Bounds on the width of the lowest band of a planar rotor in the potential 6 cos φ − 3 cos 2φ + 3 cos 6φ

A planar rotor has H = (n − g)² + V in units of its rotational constant, with V = 6 cos φ − 3 cos 2φ + 3 cos 6φ and n = −i d/dφ on functions of period 2π. A flux of g quanta threads its ring. Bound the width of the lowest band, Δ, which is the ground energy at g = ½ minus that at g = 0.

Bounds, including derived ones, are rounded outwards (lower ones down, upper ones up). The relative width of Δ's interval comes from the printed numbers.

Gauging g away makes ψ periodic at g = 0 and antiperiodic at g = ½. Let E₀ be the lowest periodic level, and E₊ and E₋ the lowest even and odd antiperiodic ones, so that Δ = min(E₊, E₋) − E₀. In z = cos φ, V = 96z⁶ − 144z⁴ + 48z² + 6z. Each of these states has the sign of a known function G, so μₜ = ∫zᵗ Gψ dφ are moments of a positive measure (Handy and Bessis). Write (H − E)Gh = GR, with primes for d/dz. Then ∫GRψ = 0 for h = zᵗ is their recursion, and their Hankel minors are nonnegative.
For E₀, with G = 1 and μ₀ = 1:
  R = (z² − 1)h″ + zh′ + (96z⁶ − 144z⁴ + 48z² + 6z − E)h
  96μₜ₊₆ − 144μₜ₊₄ + 48μₜ₊₂ + 6μₜ₊₁ + [t² − E]μₜ − t(t − 1)μₜ₋₂ = 0
  μ₆ = (E − 6μ₁ − 48μ₂ + 144μ₄)/96
  μ₇ = (−μ₁ + Eμ₁ − 6μ₂ − 48μ₃ + 144μ₅)/96
  μ₈ = (4 + 3E − 18μ₁ − 152μ₂ + 2Eμ₂ − 12μ₃ + 336μ₄)/192
  μ₄μ₆ − μ₅² = (Eμ₄ − 6μ₁μ₄ − 48μ₂μ₄ + 144μ₄² − 96μ₅²)/96 ≥ 0
For E₊, with G = cos(φ/2) and μ₀ = 1:
  R = (z² − 1)h″ + (2z − 1)h′ + (96z⁶ − 144z⁴ + 48z² + 6z + 0.25 − E)h
  96μₜ₊₆ − 144μₜ₊₄ + 48μₜ₊₂ + 6μₜ₊₁ + [0.25(2t + 1)² − E]μₜ − tμₜ₋₁ − t(t − 1)μₜ₋₂ = 0
  μ₆ = (−1 + 4E − 24μ₁ − 192μ₂ + 576μ₄)/384
  μ₇ = (4 − 9μ₁ + 4Eμ₁ − 24μ₂ − 192μ₃ + 576μ₅)/384
  μ₈ = (13 + 12E − 56μ₁ − 626μ₂ + 8Eμ₂ − 48μ₃ + 1344μ₄)/768
  μ₄μ₆ − μ₅² = (−μ₄ + 4Eμ₄ − 24μ₁μ₄ − 192μ₂μ₄ + 576μ₄² − 384μ₅²)/384 ≥ 0
For E₋, with G = sin(φ/2) and μ₀ = 1:
  R = (z² − 1)h″ + (2z + 1)h′ + (96z⁶ − 144z⁴ + 48z² + 6z + 0.25 − E)h
  96μₜ₊₆ − 144μₜ₊₄ + 48μₜ₊₂ + 6μₜ₊₁ + [0.25(2t + 1)² − E]μₜ + tμₜ₋₁ − t(t − 1)μₜ₋₂ = 0
  μ₆ = (−1 + 4E − 24μ₁ − 192μ₂ + 576μ₄)/384
  μ₇ = (−4 − 9μ₁ + 4Eμ₁ − 24μ₂ − 192μ₃ + 576μ₅)/384
  μ₈ = (13 + 12E − 88μ₁ − 626μ₂ + 8Eμ₂ − 48μ₃ + 1344μ₄)/768
  μ₄μ₆ − μ₅² = (−μ₄ + 4Eμ₄ − 24μ₁μ₄ − 192μ₂μ₄ + 576μ₄² − 384μ₅²)/384 ≥ 0

An h with R > 0 contradicts this, and so excludes E. For G = 1 and E = −6.1,
  h = z⁸ − z⁶ + 0.4z⁵ + 0.3z⁴ + 0.26z³ − 0.06z² + 0.19z − 0.001
  h′ = 8z⁷ − 6z⁵ + 2z⁴ + 1.2z³ + 0.78z² − 0.12z + 0.19
  h″ = 56z⁶ − 30z⁴ + 8z³ + 3.6z² + 1.56z − 0.12
  R = 96z¹⁴ − 240z¹² + 38.4z¹¹ + 220.8z¹⁰ − 26.64z⁹ − 26.86z⁸ − 6z⁷ − 72.756z⁶ − 0.64z⁵ + 35.454z⁴ + 4.686z³ − 3.114z² − 0.217z + 0.1139
R is positive for −1 < z < 1, with minimum 0.0014 at z ≈ −0.751. Here h changes sign at z ≈ 0.00527. Kept only where h < 0, so that hR < 0, the test function is a trial state of energy below E, so E₀ < −6.1.
For G = sin(φ/2) and E = −6.8,
  h = −z⁶ + 2z⁴ + 0.7z³ − 0.1z² + 0.18
  h′ = −6z⁵ + 8z³ + 2.1z² − 0.2z
  h″ = −30z⁴ + 24z² + 4.2z − 0.2
  R = −96z¹² + 336z¹⁰ + 67.2z⁹ − 345.6z⁸ − 106.8z⁷ + 78.63z⁶ + 39.6z⁵ + 57.58z⁴ + 20.735z³ − 14.565z² − 3.32z + 1.469
R is positive for −1 < z < 1, with minimum 0.0068 at z ≈ −0.938. As h > 0 too, the local energy E + R/h exceeds E, and E₋ > −6.8 (Barta).
The table has the best bounds found as more moments are used, each with an exactly checked h. Diagonalization guides the search for E.

moments up to | E₀ | E₊ | E₋ | Δ | seconds
z⁶ | [−10.0, 7.6] | [−9.8, 7.8] | [−9.8, 7.8] | ≤ 17.8 | 0.08
z⁸ | [−8.8, −1.7] | [−5.7, 4.0] | [−8.8, −3.3] | ≤ 5.5 | 0.09
z¹⁰ | [−8.4, −3.7] | [−3.2, 1.7] | [−8.1, −3.9] | ≤ 4.5 | 0.1
z¹² | [−6.8, −5.2] | [−2.9, 1.5] | [−6.61, −5.80] | ≤ 1 | 0.1
z¹⁶ | [−6.30, −6.14] | [−1.76, −1.645] | [−6.28, −6.16] | ≤ 0.14 | 0.2
z²⁰ | [−6.2232, −6.2211] | [−1.703, −1.687] | [−6.2230, −6.2213] | ≤ 0.0019 | 0.3
z²⁴ | [−6.22229, −6.22202] | [−1.69478, −1.69426] | [−6.22223, −6.22208] | ≤ 0.00021 | 0.5
z²⁸ | [−6.2221605, −6.2221545] | [−1.6945470, −1.6945429] | [−6.2221561, −6.2221518] | ≤ 0.0000087 | 0.8
z³² | [−6.222157497, −6.222157462] | [−1.69454505, −1.69454477] | [−6.222154002, −6.222153983] | [0.000003460, 0.000003514] | 1
z⁴⁰ | [−6.22215747957, −6.22215747940] | [−1.69454490449, −1.69454490444] | [−6.22215399263, −6.22215399241] | [0.00000348677, 0.00000348716] | 1

The last interval for Δ has a width of 1.1×10⁻⁴ times its midpoint. At g = ½ the ground state is odd about φ = 0 in this gauge, and the first excitation energy lies in [4.52760908792, 4.52760908819].

The same method gives Δ as the moment of inertia is scaled, with V and the unit of energy kept. The factors 2 and 3 were not tried, as diagonalization gives too small a Δ there.

factor | Δ
0.5 | [0.0006211009, 0.0006211088]
1 | [0.00000348677, 0.00000348716]